Lehmann's bounds on three ¹A′ levels of HeH₃³⁺ (butterfly, R = 1.5 bohr)

Two electrons move in the continuum around fixed nuclei: two equilateral triangles of side R share the edge He–H(1) and have their tips at H(2) and H(3), with a dihedral angle of 120°, where R = 1.5. In atomic units Ĥ = h₁ + h₂ + 1/r₁₂, with h = −∇²/2 − 2/r_He − 1/r_H(1) − 1/r_H(2) − 1/r_H(3). Energies omit the nuclear repulsion, 2·1/1.5 + 3·2/1.5 + 1/2.25 ≈ 5.778. The point group is Cs, with He at (−0.46, −0.47, 0), H(1) at (0.08, 0.93, 0), H(2) at (0.42, 0, 1.13) and H(3) at (0.42, 0, −1.13). In the sector ¹A′ (totally symmetric), the levels are E₀ ≤ E₁ ≤ …, with each multiplet counted once. Enclose the lowest few together.

Energy bounds are rounded outwards (lower ones and ρ down, upper ones up), and certified gaps are rounded up. Heights above E₀ and their percentages come from the printed bounds.

The states of h below −0.62 are counted by the eigenvalues above 1 of its Birman–Schwinger kernel. Expanding that in 2024 Sturmians, with a bound on the rest, shows that eigenvalue number 30 is at most 0.956, so there are only 29: 19×a′ + 10×a″. Gaussian orbitals |i⟩ approximate those, and 5×a′ + 2×a″ more allow for correlation. Bounds on their residuals prove h ≥ Σ eᵢ|i⟩⟨i| − 0.62(1 − P), where P projects on all 36. These are the main ones used below, with their radius about the centre of charge, their mean inverse distance from each kind of centre (which shows where they sit) and their e:

orbital | √⟨r²⟩ | ⟨1/r_He⟩ | ⟨1/r_H(1)⟩ | ⟨1/r_H(2)⟩ | e
1a′ | 0.966 | 1.86 | 0.79 | 0.74 | −4.109
2a′ | 1.37 | 1.03 | 1.11 | 0.73 | −2.713
3a′ | 1.63 | 0.71 | 0.77 | 0.68 | −2.175
4a′ | 2.2 | 0.67 | 0.52 | 0.52 | −1.718
5a′ | 2.2 | 0.56 | 0.60 | 0.57 | −1.489
6a′ | 2.5 | 0.52 | 0.53 | 0.46 | −1.318

Without repulsion a configuration has its bare energy, the sum of its e. A state with an electron outside P is only known to lie above −4.109 − 0.62 = −4.729, a ceiling on every bound from these orbitals. Bazley's projection restores part of the repulsion: by Cauchy–Schwarz, 1/r₁₂ is at least the operator that is (Q r₁₂ Q)⁻¹ on a set Q of configurations and 0 elsewhere, so that replacement lowers every level.

Alone in Q, a configuration is lifted by 1/⟨r₁₂⟩, which is less than its true ⟨1/r₁₂⟩, while the others stay at their bare energies. The lowest few are:

sector | configuration | bare | ⟨r₁₂⟩ | bare + 1/⟨r₁₂⟩ | ⟨1/r₁₂⟩
¹A′ | (1a′)² | −4.109 − 4.109 = −8.218 | 1.132 | −7.33 | 1.19
¹A′ | 1a′ 2a′ | −4.109 − 2.713 = −6.822 | 1.423 | −6.12 | 0.986
¹A′ | 1a′ 3a′ | −4.109 − 2.175 = −6.284 | 1.659 | −5.68 | 0.776
¹A′ | 1a′ 4a′ | −4.109 − 1.718 = −5.827 | 2.124 | −5.36 | 0.650
¹A′ | 1a′ 5a′ | −4.109 − 1.489 = −5.598 | 2.253 | −5.15 | 0.571
¹A′ | 1a′ 6a′ | −4.109 − 1.318 = −5.427 | 2.593 | −5.04 | 0.506
¹A′ | (2a′)² | −2.713 − 2.713 = −5.426 | 1.700 | −4.84 | 0.790

That projection supplies a ρ ≤ Eₙ. Take the lowest n Ritz functions ψ of K correlated Gaussians, with upper bounds λ and residuals r = (Ĥ − λ)ψ. If their matrix of (Ĥ − x)(Ĥ − ρ) has k negative eigenvalues, then at least k levels lie between x and ρ, so Eₙ₋ₖ > x. That is Lehmann's bound. Even with half its kinetic energy, h is certified to stay above −6.4. So with T the electrons' kinetic energy and any s > 0, Ĥ + c ≥ (T + s)/2 for c = 12.8 + s/2. Dividing the product by Ĥ + c gives a weighted bound, in which (ρ + c)μ takes the place of ‖r‖² when x is near λ, for a certified μ ≥ 2⟨r|(T + s)⁻¹|r⟩. For comparison, "one by one" estimates the gap from applying that to single functions from the top down, each taking as its ρ the better of the result for the level above and Bazley's bound on it.

¹A′ has 24·25/2 (a′⊗a′) + 12·13/2 (a″⊗a″) = 378 configurations. With Q made from the lowest orbitals:

orbitals | size of Q | E₀ ≥ | E₁ ≥ | E₂ ≥ | E₃ ≥
1 | 1 | −7.335 | −6.822 | −6.284 | −5.827
2 | 3 | −7.310 | −6.284 | −6.073 | −5.827
3 | 4 | −7.303 | −6.284 | −6.070 | −5.827
4 | 7 | −7.298 | −6.068 | −5.827 | −5.677
6 | 16 | −7.278 | −6.059 | −5.676 | −5.427
9 | 27 | −7.275 | −6.046 | −5.668 | −5.381
13 | 55 | −7.269 | −6.032 | −5.650 | −5.323
29 | 245 | −7.261 | −6.021 | −5.642 | −5.308
32 | 297 | −7.236 | −6.012 | −5.641 | −5.286
36 | 378 | −7.217 | −5.980 | −5.616 | −5.281

Take n = 3, ρ = −5.281, s = 2 and c = 13.8. In brackets is each Ritz value's gap to its weighted lower bound, with both rounded outwards:

K | λ₀ | λ₁ | λ₂ | seconds
12 | −7.123 (2.205) | −5.859 (1.646) | −5.493 (1.637) | 1.1
24 | −7.148 (0.126) | −5.894 (1.091) | −5.560 (0.842) | 2.4
48 | −7.156 (0.037) | −5.907 (0.154) | −5.582 (0.385) | 5.6
96 | −7.1591 (0.0082) | −5.911 (0.036) | −5.588 (0.087) | 15
192 | −7.1597 (0.0014) | −5.9124 (0.0064) | −5.589 (0.017) | 49
384 | −7.15988 (0.00020) | −5.9126 (0.0011) | −5.5895 (0.0029) | 190

At K = 384, the certified gaps compare with the estimates from the matrix's diagonal alone:

level | ‖r‖²/(ρ − λ) | unweighted gap | μ(ρ + c)/(ρ − λ) | weighted gap | one by one
E₀ | 0.165/1.87888 ≈ 0.088 | 0.089 | 4.32×10⁻⁵·8.519/1.87888 ≈ 0.00020 | 0.00020 | 0.00027
E₁ | 0.164/0.6316 ≈ 0.26 | 0.32 | 7.47×10⁻⁵·8.519/0.6316 ≈ 0.0010 | 0.0011 | 0.0019
E₂ | 0.196/0.3085 ≈ 0.64 | 0.58 | 9.99×10⁻⁵·8.519/0.3085 ≈ 0.0028 | 0.0029 | 0.0028

level | leading configurations (uncertified) | best enclosure | height above E₀
E₀ | (1a′)² 94% | [−7.16008, −7.15988] | —
E₁ | 1a′ 2a′ 90% | [−5.9137, −5.9126] | [1.24618, 1.24748] (±0.052%)
E₂ | 1a′ 3a′ 93% | [−5.5924, −5.5895] | [1.56748, 1.57058] (±0.099%)